Spin-polarized electrons in a Landau level at ν = 1/3 with V₁ and V₃ repulsion: bounds in the thermodynamic limit

Spin-polarized electrons are restricted to a Landau level of the infinite plane, at filling ν = 1/3. Pairs of relative angular momentum m have the energies V₁ = 1 and V₃ = 0.5, and the others none. The magnetic length is 1. Bound e, the least energy per particle of a translation-invariant state.

Bounds are rounded outwards (lower ones down, upper ones up). Gaps come from the printed numbers.

Uniform Hartree–Fock has e₀ = 2ν Σ V_m = 1. Fourier components b_G of the local filling add Σ b_G² U(G)/(2ν), where U = 4 Σ V_m L_m(G²) exp(−G²/2) = (6 − 10 G² + 3 G⁴ − (1/3) G⁶) exp(−G²/2). These periodic states (the crystals are triangular), averaged over translations, bound e from above. Each shows its first shells with |b_G| > 0.002, with U at the unrounded G, and r collects the other shells and the rounding.
Stripes of wave number 1.4, G ≈ 1.40, 2.80, 5.60: e₀ + (3/2)·[2·0.276²·(−1.721) + 2·0.138²·(−0.965) + 2·0.069²·(−0.001) + r] ≤ 0.553, with r ≈ 0.0008.
Electron crystal, G ≈ 1.56, 2.69, 3.11: e₀ + (3/2)·[6·0.182²·(−1.597) + 6·0.055²·(−0.955) + 6·0.029²·(−0.886) + r] ≤ 0.492, with r ≈ −0.0001.
Two-electron bubbles, G ≈ 1.10, 1.90, 2.20: e₀ + (3/2)·[6·0.172²·(−1.254) + 6·0.013²·(−1.094) + 6·0.021²·(−0.882) + r] ≤ 0.614, with r ≈ −0.0316.
Three-electron bubbles, G ≈ 0.90, 1.56, 1.80: e₀ + (3/2)·[6·0.170²·(−0.191) + 6·0.006²·(−1.597) + 6·0.027²·(−1.242) + r] ≤ 0.904, with r ≈ −0.0254.

The pair projector on m has the Fourier transform 4π L_m(q²) exp(−q²/2), with Laguerre's L_m. A positive-definite interaction costs at least its Hartree energy less its self-energy, which for that projector is ν − (−1)^m per particle. Pairs with even m don't occur, so their energies can be changed freely, and the others can be lowered. So use any pair energies w_m with w_m ≤ V_m for odd m and P(x) = Σ w_m L_m(x) ≥ 0 for x = q² ≥ 0. Then e ≥ −(2/3) Σ_even w_m + (4/3) Σ_odd w_m.
With w₀, …, w₁₂ = 1.661, 1, 0.6336, 0.3384, 0.2541, 0, 0.0781, 0, −0.0302, −0.0038, 0.0079, 0, 0.0001, Σ w_m L_m(x) = 3.9392 − 4.5718 x + 3.7246 x²/2! − 1.8764 x³/3! + 0.5413 x⁴/4! − 0.3686 x⁵/5! + 0.6647 x⁶/6! − 0.6488 x⁷/7! + 0.3406 x⁸/8! − 0.0972 x⁹/9! + 0.0145 x¹⁰/10! − 0.0012 x¹¹/11! + 0.0001 x¹²/12!. An exact root count shows P ≥ 0, with local minima of 0.00021 at q ≈ 1.55, 0.0016 at q ≈ 2.70, 0.0035 at q ≈ 3.24 and 272 at q ≈ 5.69. So e ≥ (−2/3)·2.6046 + (4/3)·1.3346 ≥ 0.043.

The table gives the best such bound, with w_m to six places, as more m are used. It also describes the dual optimum (uncertified): the rings where P = 0, which carry all its structure factor, and its pairs per particle in each channel, which would be 2/3 without correlations.
m ≤ | e ≥ | gap | first rings, q | pairs, m = 1, 3, … | time
0 | 0.000 | 97% | – | – | 8 ms
2 | 0.000 | 97% | – | – | 0.1 s
4 | 0.000 | 97% | – | – | 0.4 s
6 | 0.000 | 97% | – | – | 0.4 s
8 | 0.000 | 97% | – | – | 0.5 s
12 | 0.043 | 88% | 1.55, 2.70, 3.24 | 0.04, 0, 2.74, 0.33 | 0.4 s
20 | 0.062 | 85% | 1.53, 2.31, 2.90 | 0.06, 0, 2.54, 0.62 | 0.5 s
32 | 0.066 | 84% | 1.52, 1.91, 2.71 | 0.07, 0, 2.52, 0.63 | 1 s
So 0.066 ≤ e ≤ 0.492, with the lower bound from the row m ≤ 32, whose own certificate isn't printed. Gaps are shares of e₀ − 0.492 = 0.508, and include the trial state's error.

Other fillings, with m ≤ 20:
ν | e ≥ | e ≤ | best state tried
1/6 | 0.000 | 0 | Laughlin 1/5 with quasiholes
1/4 | 0.000 | 0.166 | electron crystal
2/5 | 0.320 | 0.783 | stripes of wave number 1.35
1/2 | 0.744 | 1.139 | two-electron bubbles